Three-index conditions on a few orbitals: quartet TiOH, (9e, 9o)

The model geometry, chosen for the quartet, is Cs, with these bond lengths in Å: Ti–O 1.81; O–H 0.97. Angle: H–O–Ti 134°. H is the Coulomb Hamiltonian of 9 electrons in the 9 natural orbitals of a ⁴A″ CASSCF/def2-SVP solution, with 11 inner orbitals (9 a′, 2 a″) kept full. This finite model is defined by its integrals in double precision, and its lower bounds say nothing about the continuum.

Orbitals (Cs labels; main atomic weights; outer means beyond the valence shells):
1 (a′), 2 (a″): O 2p
3 (a′): σ(O–H); O 2p 63%, H 1s 31%
4 (a′): on Ti; Ti 4s 58%, Ti 3d 37%
5 (a″): Ti 3d
6 (a′): on Ti; Ti 3d 62%, Ti 4s 30%
7 (a′): σ*(O–H); H 1s 56%, O 2p 22%, non-valence 13%
8 (a″), 9 (a′): outer O p

The determinant Φ with occupations |222111000⟩ and unpaired spins up lies at −923.7149 hartree. E is H's lowest quartet eigenvalue, in millihartree (mEh) from there, and −E will be called the correlation energy. On which orbitals must T1 and T2′ be imposed to mend the DQG lower bound?

Energy bounds are rounded outwards (lower ones down, upper ones up). The gaps and percentages that follow come from the printed numbers.

⟨H⟩ is linear in the one- and two-electron density matrices (the moments), so its minimum under conditions that every state obeys is a lower bound, here certified in interval arithmetic. The minimizing moments are called the optimum. With annihilators a, occupations n = a†a and their total N, ⟨B†B⟩ ≥ 0 for any linear combination B of monomials aa (D), a†a† (Q) or a†a (G). For aaa (T1) or a†aa (T2), the three-electron terms cancel in ⟨B†B + BB†⟩ ≥ 0. T2′ is ⟨B†B + CC†⟩ ≥ 0, where C is of type a†aa and B adds single annihilators to it. The moments are averaged over the quartet (Ψ's below, too), and obey the sum rules ⟨S²⟩ = 15/4 and ⟨X(N − 9)⟩ = 0 for X = 1 or a†a.

Full CI (2,912 ⁴A″ functions) gives a state Ψ with the leading weights |222111000⟩ 0.967, |220111200⟩ 0.0066, |112111011⟩ 0.0065, |211111110⟩ 0.0048, |121111101⟩ 0.0045, |202111020⟩ 0.0042 and occupations 1.979, 1.978, 1.976, 1.000, 1.000, 1.000, 0.025, 0.021, 0.021. Ψ proves E ≤ −91.840 and is numerically exact, so a lower bound's gap to that is its own slack. DQG gives E ≥ −96.75 in 0.6 s, a gap of 4.91 mEh, or 5.3% of the correlation energy.

Restricted to k orbitals, T1 and T2′ are matrices with one row for each operator, or k(2k² − k + 1) spin-adapted rows. The DQG optimum, with (uncertified) occupations 1.976, 1.975, 1.974, 1.003, 1.000, 1.000, 0.026, 0.023, 0.023, violates them by over 10⁻⁵ on 17 of the 36 pairs, 75 of the 84 triples and 126 of the 126 quadruples of orbitals. An eigenvalue is the least value of a condition's mean square over B with coefficients of norm 1. Each line below adds the conditions on one of the most violated sets to DQG, or on all sets of a size at once, as separate matrices.
orbitals | rows | lowest eigenvalue | E ≥ | DQG gap closed
{4,8} | 14 | −0.0019 | −96.74 | 0.2%
{2,4} | 14 | −0.0017 | −96.74 | 0.2%
{4,6,7} | 48 | −0.0059 | −96.72 | 0.6%
{3,4,6} | 48 | −0.0050 | −96.73 | 0.4%
{1,5,9} | 48 | −0.0035 | −96.69 | 1.2%
{4,6,7,9} | 116 | −0.0069 | −96.68 | 1.4%
{3,4,6,7} | 116 | −0.0066 | −96.61 | 2.9%
{1,4,6,7} | 116 | −0.0065 | −96.70 | 1.0%
{4,6,7,8} | 116 | −0.0061 | −96.71 | 0.8%
all pairs | 504 | – | −96.70 | 1.0%
all triples | 4032 | – | −96.07 | 14%

Now grow the best of those quadruples, 3 [σ(O–H)], 4, 6 [on Ti] and 7 [σ*(O–H)], by adding each time the orbital that exposes the lowest eigenvalue. The DQG optimum violates T1 on the set. For B = a₇↑a₆↑a₃↑ (braces are anticommutators), {B†, B} = n₃↑n₆↑n₇↑ + (1−n₃↑)(1−n₆↑)(1−n₇↑) = 1 − n₃↑ − n₆↑ − n₇↑ + n₃↑n₆↑ + n₃↑n₇↑ + n₆↑n₇↑ has the mean 0.0005 in Ψ, but −0.0017 in that optimum.
The DQG optimum violates T2′ on the set. Take B₁ = a†₃↓a₄↑a₃↑ and B₂ = a†₇↓a₇↑a₄↑.
rounded mean of | Ψ | DQG
{B₁†, B₁} = n₃↑(1−n₃↓)n₄↑ + (1−n₃↑)n₃↓(1−n₄↑) = n₃↓ − n₃↑n₃↓ + n₃↑n₄↑ − n₃↓n₄↑ | 0.0050 | 0.0048
{B₂†, B₂} = n₄↑n₇↑(1−n₇↓) + (1−n₄↑)(1−n₇↑)n₇↓ | 0.0050 | −0.0003
{B₁†, B₂} = −[n₄↑ + (1−n₄↑)]a†₃↑a†₇↓a₇↑a₃↓ = −a†₃↑a†₇↓a₇↑a₃↓ | 0.0043 | 0.0039
The last column's −0.0003 for B₂ is already impossible, and the cross term makes it worse. For B = B₁ − B₂, ⟨B†B + BB†⟩ = 0.0048 − 0.0003 − 2×0.0039 = −0.0033, against 0.0014 in Ψ. With 116 rows on {3,4,6,7} (0.6 s), E ≥ −96.61: 2.9% of the DQG gap is closed.

Adding orbital 1, 2, 5, 8 or 9 would expose an eigenvalue of −0.0029, −0.0018, −0.0017, −0.0020 or −0.0042, so 9 [outer O p] is next. The previous optimum violates T1 on the enlarged set. Take B₁ = a₆↑a₄↑a₃↓ and B₂ = a₉↑a₆↓a₆↑.
rounded mean of | Ψ | optimum
{B₁†, B₁} = n₃↓n₄↑n₆↑ + (1−n₃↓)(1−n₄↑)(1−n₆↑) = 1 − n₃↓ − n₄↑ − n₆↑ + n₃↓n₄↑ + n₃↓n₆↑ + n₄↑n₆↑ | 0.3333 | 0.3335
{B₂†, B₂} = n₆↑n₆↓n₉↑ + (1−n₆↑)(1−n₆↓)(1−n₉↑) | 0.0001 | −0.0002
{B₁†, B₂} = [n₆↑ + (1−n₆↑)]a†₃↓a†₄↑a₉↑a₆↓ = a†₃↓a†₄↑a₉↑a₆↓ | −0.0005 | −0.0143
The last column's −0.0002 for B₂ is already impossible, and the cross term makes it worse. For B = B₁ + 14B₂, ⟨B†B + BB†⟩ = 0.3335 − 196×0.0002 − 28×0.0143 = −0.1061, against 0.3389 in Ψ.
The previous optimum violates T2′ on the enlarged set. Take B₁ = a†₄↓a₇↑a₆↓ and B₂ = a†₉↑a₇↑a₃↑.
rounded mean of | Ψ | optimum
{B₁†, B₁} = (1−n₄↓)n₆↓n₇↑ + n₄↓(1−n₆↓)(1−n₇↑) = n₄↓ − n₄↓n₆↓ − n₄↓n₇↑ + n₆↓n₇↑ | 0.1667 | 0.1672
{B₂†, B₂} = n₃↑n₇↑(1−n₉↑) + (1−n₃↑)(1−n₇↑)n₉↑ | 0.0009 | −0.0001
{B₁†, B₂} = −[n₇↑ + (1−n₇↑)]a†₆↓a†₉↑a₄↓a₃↑ = −a†₆↓a†₉↑a₄↓a₃↑ | −0.0003 | −0.0073
The last column's −0.0001 for B₂ is already impossible, and the cross term makes it worse. For B = B₁ + 14B₂, ⟨B†B + BB†⟩ = 0.1672 − 196×0.0001 − 28×0.0073 = −0.0568, against 0.3347 in Ψ. With 230 rows on {3,4,6,7,9} (0.8 s), E ≥ −96.32: 8.8% of the DQG gap is closed.

Adding orbital 1, 2, 5 or 8 would expose an eigenvalue of −0.0061, −0.0019, −0.0019 or −0.0021, so 1 [O 2p] is next. The previous optimum violates T1 on the enlarged set. For B = a₉↑a₄↓a₁↑, {B†, B} = n₁↑n₄↓n₉↑ + (1−n₁↑)(1−n₄↓)(1−n₉↑) = 1 − n₁↑ − n₄↓ − n₉↑ + n₁↑n₄↓ + n₁↑n₉↑ + n₄↓n₉↑ has the mean 0.0005 in Ψ, but −0.0008 in that optimum.
The previous optimum violates T2′ on the enlarged set. For B = a†₆↑a₉↑a₁↑, {B†, B} = n₁↑(1−n₆↑)n₉↑ + (1−n₁↑)n₆↑(1−n₉↑) = n₆↑ − n₁↑n₆↑ + n₁↑n₉↑ − n₆↑n₉↑ has the mean 0.0006 in Ψ, but −0.0007 in that optimum. With 402 rows on {1,3,4,6,7,9} (1.7 s), E ≥ −95.61: 23% of the DQG gap is closed.

Adding orbital 2, 5 or 8 would expose an eigenvalue of −0.0025, −0.0058 or −0.0019, so 5 [Ti 3d] is next. With 644 rows on {1,3,4,5,6,7,9} (2.3 s), E ≥ −95.35: 29% of the DQG gap is closed.

Adding orbital 2 or 8 would expose an eigenvalue of −0.0071 or −0.0048, so 2 [O 2p] is next. With 968 rows on {1,2,3,4,5,6,7,9} (5.0 s), E ≥ −94.60: 44% of the DQG gap is closed.

Orbital 8 [outer O p] comes last. With 1,386 rows on {1,2,3,4,5,6,7,8,9} (13 s), E ≥ −92.122: 94% of the DQG gap is closed, and 0.282 mEh (0.31% of the correlation energy) is left.